Weighted cluster bounds for the extended Hubbard model on the square tube at n = 5/8

Spin-½ electrons move on an infinite one-dimensional lattice with sites A, B, C and D in each cell. Each cell's bonds, with the far end's cell offset in brackets, are of two types:
  α (legs): A–A(1), B–B(1), C–C(1), D–D(1), with t = 1, V = 2
  β (rungs): A–B, A–D, B–C, C–D, with t = 0.7, V = 1.4
Each site has four bonds.

  H = Σ_bonds [−t T_ij + V n_i n_j] + Σ_sites U d_i,

with T_ij = Σ_σ (c†_iσ c_jσ + h.c.), n_i = n_i↑ + n_i↓ and d_i = n_i↑ n_i↓. Here U = 16. There are n = 5/8 electrons per site, or 5/2 per cell, and e is the ground-state energy per site. How well do clusters of 2 to 8 sites bound e from below?

Bounds are rounded outwards (lower ones down, upper ones up), and levels are rounded down unless marked “about”. Unless stated otherwise, gaps and percentages come from the printed numbers.

Single bonds. Sharing each site's terms equally among its bonds writes H − μ Σ n_i, with μ = 6, as a sum of two-site operators h.
  α, 4 per cell: h = −T_12 + 2 n_1 n_2 + 4(d_1 + d_2) − 1.5(n_1 + n_2). Its covalent and even ionic singlets form [[−1, −2], [−2, 1]]. With N = 0 to 4 electrons the lowest levels are 0, −2.5, −√5 ≥ −2.2361, 2.5 and 10.
  β, 4 per cell: h = −0.7 T_12 + 1.4 n_1 n_2 + 4(d_1 + d_2) − 1.5(n_1 + n_2). Its covalent and even ionic singlets form [[−1.6, −1.4], [−1.4, 1]]. The levels are 0, −2.2, −0.3 − 0.1√365 ≥ −2.2105, 1.6 and 7.6.
A cell has ⟨Σ n_i⟩ = 2.5, so e ≥ [4 × (−2.5) + 4 × (−2.2105) + 6 × 2.5]/4 = −0.9605.

Upper bounds come from trial states. Uncorrelated sites, filled at random so as to minimize just the on-site terms, have energy 85/64. A Hartree–Fock state in a doubled cell (local spins up to 0.44, a net spin of 0.20 per site, densities that differ by up to 0.72 on equivalent sites) gives e ≤ 0.4917. Matrix-product states of bond dimension 16, 40 and 100 give e ≤ 0.4557, 0.3987 and 0.3657. A gap is the distance from a lower bound to 0.3657, relative to the energy 85/64 − 0.3657 ≈ 0.9624 gained over the uncorrelated sites.

Anderson's clusters. Averaging a ground state over the lattice's symmetries keeps its energy and gives equivalent terms equal means. All sites are equivalent. So if a cluster operator h has the same total coefficient, for each type of term, as one cell of H − μ Σ n_i, then 4e − 2.5μ = ⟨h⟩, which is at least the lowest level λ of h over all sectors of particle number and Sᶻ. Each bound has its own best μ, and a cluster's means refer to a mixture of the lowest states of h with the right density. The table gives the lower bound on e when each total is shared equally, and when the shares are optimized. Sites are named by position, so B1 is site B of cell 1.
row | sites | shape | bonds | largest sector | equal weights | optimized | gap | seconds
(a) | A0 B0 A1 | path | 1α 1β | 9 | −0.8813 | −0.6152 | 102% | <0.1
(b) | A0 B0 A1 B1 | 4-ring | 2α 2β | 36 | −0.2028 | −0.2028 | 59% | <0.1
(c) | A0 A1 B1 A2 | star | 2α 1β | 36 | −0.6630 | −0.2640 | 65% | <0.1
(d) | A0 B0 A1 B1 A2 | 4-ring, one dangling site | 3α 2β | 100 | −0.4512 | −0.1046 | 49% | 0.2
(e) | A0 A1 B1 D1 A2 | star | 2α 2β | 100 | −0.5501 | −0.0624 | 44% | 0.2
(f) | A0 B0 A1 B1 A2 B2 | two 4-rings | 4α 3β | 400 | −0.1397 | −0.0050 | 39% | 0.4
(g) | A0 B0 A1 B1 C1 B2 | 4-ring, two dangling sites | 3α 3β | 400 | −0.5534 | −0.0103 | 39% | 0.9
(h) | A0 B0 C0 D0 A1 B1 C1 | three 4-rings | 3α 6β | 1225 | −0.3591 | −0.1110 | 50% | 1
(i) | A0 B0 C0 A1 B1 C1 B2 | two 4-rings, one dangling site | 4α 4β | 1225 | −0.2981 | 0.0328 | 35% | 1
(j) | A0 B0 C0 D0 A1 B1 C1 D1 | six 4-rings | 4α 8β | 4900 | −0.0681 | −0.0681 | 45% | 1
(k) | A0 B0 A1 B1 C1 D1 A2 B2 | three 4-rings | 4α 6β | 4900 | −0.2396 | 0.0894 | 29% | 5
With equal weights (d), (e), (g), (h), (i) and (k) each lose to some smaller cluster. Optimized, (e) with 5 sites beats every equal-weight row. At equal size, optimized (e) beats (d), (i) beats (h) and (k) beats (j) despite having fewer bonds.

Number the sites as listed, from 1. Row (a) has bonds α 13, β 12. Its optimized weights, at μ = 3.86, round to
  h = −4 T_13 − 2.8 T_12 + 41.18 d_1 + 6.06 d_2 + 16.76 d_3 + 8 n_1 n_3 + 5.6 n_1 n_2 − 9.28 n_1 − 1.78 n_2 − 4.38 n_3.
With 0, 1, 2, … electrons the lowest levels are about 0.00, −12.109, −12.111, −7.53, 2.46, 27.73, 87.52. The proved minimum gives e ≥ [−12.1106 + 3.86 × 2.5]/4 ≥ −0.6152.

Row (e) has bonds α 12 25, β 23 24. Its optimized weights, at μ = 5.35, round to
  h = −4(T_12 + T_25)/2 − 2.8(T_23 + T_24)/2 + 15.96(d_1 + d_5)/2 + 41.26 d_2 + 6.78(d_3 + d_4)/2 + 8(n_1 n_2 + n_2 n_5)/2 + 5.6(n_2 n_3 + n_2 n_4)/2 − 6.09(n_1 + n_5)/2 − 11.25 n_2 − 4.06(n_3 + n_4)/2.
The levels are about 0.00, −12.47, −13.624, −13.40, −13.624, −12.23, −9.91, −5.63, 0.08, 18.13, 75.60. The proved minimum gives e ≥ [−13.6243 + 5.35 × 2.5]/4 ≥ −0.0624.

Row (f) has bonds α 13 24 35 46, β 12 34 56. Its optimized weights, at μ = 5.42, round to
  h = −4(T_13 + T_24 + T_35 + T_46)/4 − 0.97(T_12 + T_56)/2 − 1.83 T_34 + 25.47(d_1 + d_2 + d_5 + d_6)/4 + 38.53(d_3 + d_4)/2 + 8(n_1 n_3 + n_2 n_4 + n_3 n_5 + n_4 n_6)/4 + 3.35(n_1 n_2 + n_5 n_6)/2 + 2.25 n_3 n_4 − 10.66(n_1 + n_2 + n_5 + n_6)/4 − 11.02(n_3 + n_4)/2.
The levels are about 0.00, −7.77, −11.85, −13.569, −13.570, −12.38, −10.11, −3.30, 4.57, 13.81, 23.72, 46.84, 75.04. The proved minimum gives e ≥ [−13.5698 + 5.42 × 2.5]/4 ≥ −0.0050.

Row (k) has bonds α 13 24 37 48, β 12 34 36 45 56 78. In its certificate, at μ = 5.25, h is the sum over rows of the coefficient times the average of the operators.
operators | equal share | mean at equal shares (uncertified) | optimized coefficient, rounded
T_ij on β bonds, total −2.8:
  T_12, T_78 | 1/3 | 0.27 | −0.71
  T_34 | 1/6 | 0.08 | −1.33
  T_36, T_45 | 1/3 | 0.43 | −0.71
  T_56 | 1/6 | 0.59 | −0.05
d_i, total 64:
  d_1, d_2, d_7, d_8 | 1/2 | 0.004 | 22.52
  d_3, d_4 | 1/4 | 0.02 | 39.85
  d_5, d_6 | 1/4 | 0.001 | 1.63
n_i n_j on β bonds, total 5.6:
  n_1 n_2, n_7 n_8 | 1/3 | 0.49 | 0.9
  n_3 n_4 | 1/6 | 0.08 | 2
  n_3 n_6, n_4 n_5 | 1/3 | 0.19 | 2.9
  n_5 n_6 | 1/6 | 0.39 | −0.2
n_i, total −21:
  n_1, n_2, n_7, n_8 | 1/2 | 0.73 | −7.19
  n_3, n_4 | 1/4 | 0.35 | −12.14
  n_5, n_6 | 1/4 | 0.70 | −1.67
The terms that leave no choice add −4(T_13 + T_24 + T_37 + T_48)/4 + 8(n_1 n_3 + n_2 n_4 + n_3 n_7 + n_4 n_8)/4.
The levels are about 0.00, −7.77, −11.98, −12.61, −12.765, −12.769, −12.768, −12.43, −12.09, −10.72, −7.94, −2.71, 3.38, 10.95, 20.27, 46.22, 76.40. The proved minimum gives e ≥ [−12.7692 + 5.25 × 2.5]/4 ≥ 0.0889. A separate certificate, not shown, has less rounded coefficients, and its own minimum over all particle numbers gives 0.0894. Equal weights let ⟨T_56⟩ exceed ⟨T_34⟩ by 0.51, and the optimum brings both to about 0.45.

Reweighting (k) gains 0.3290, or 54% of its gap at equal weights. By the unrounded bounds of separate runs, reweighting only n_i gives 44% of that gain, only n_i n_j gives 37%, only T_ij gives 11% and only d_i gives 1%. Reweighting all but n_i gives 76%, all but n_i n_j gives 93%, all but T_ij gives 85% and all but d_i gives 68%.

The gap 0.2763 of (k) splits among the terms of H by the difference of their uncertified means:
term | coefficient per site | mean in the bound | in the best trial state | part of the gap
T_ij on α bonds | −1 | 0.746 | 0.512 | 0.234
T_ij on β bonds | −0.7 | 0.453 | 0.396 | 0.040
d_i | 16 | 0.009 | 0.006 | −0.048
n_i n_j on α bonds | 2 | 0.281 | 0.304 | 0.046
n_i n_j on β bonds | 1.4 | 0.322 | 0.325 | 0.004

Result: 0.0894 ≤ e ≤ 0.3657, a gap of 29%. The lower bound comes from the separate certificate for row (k). The best mean-field energy found, 0.4917, is too high by 0.1260 to 0.4023.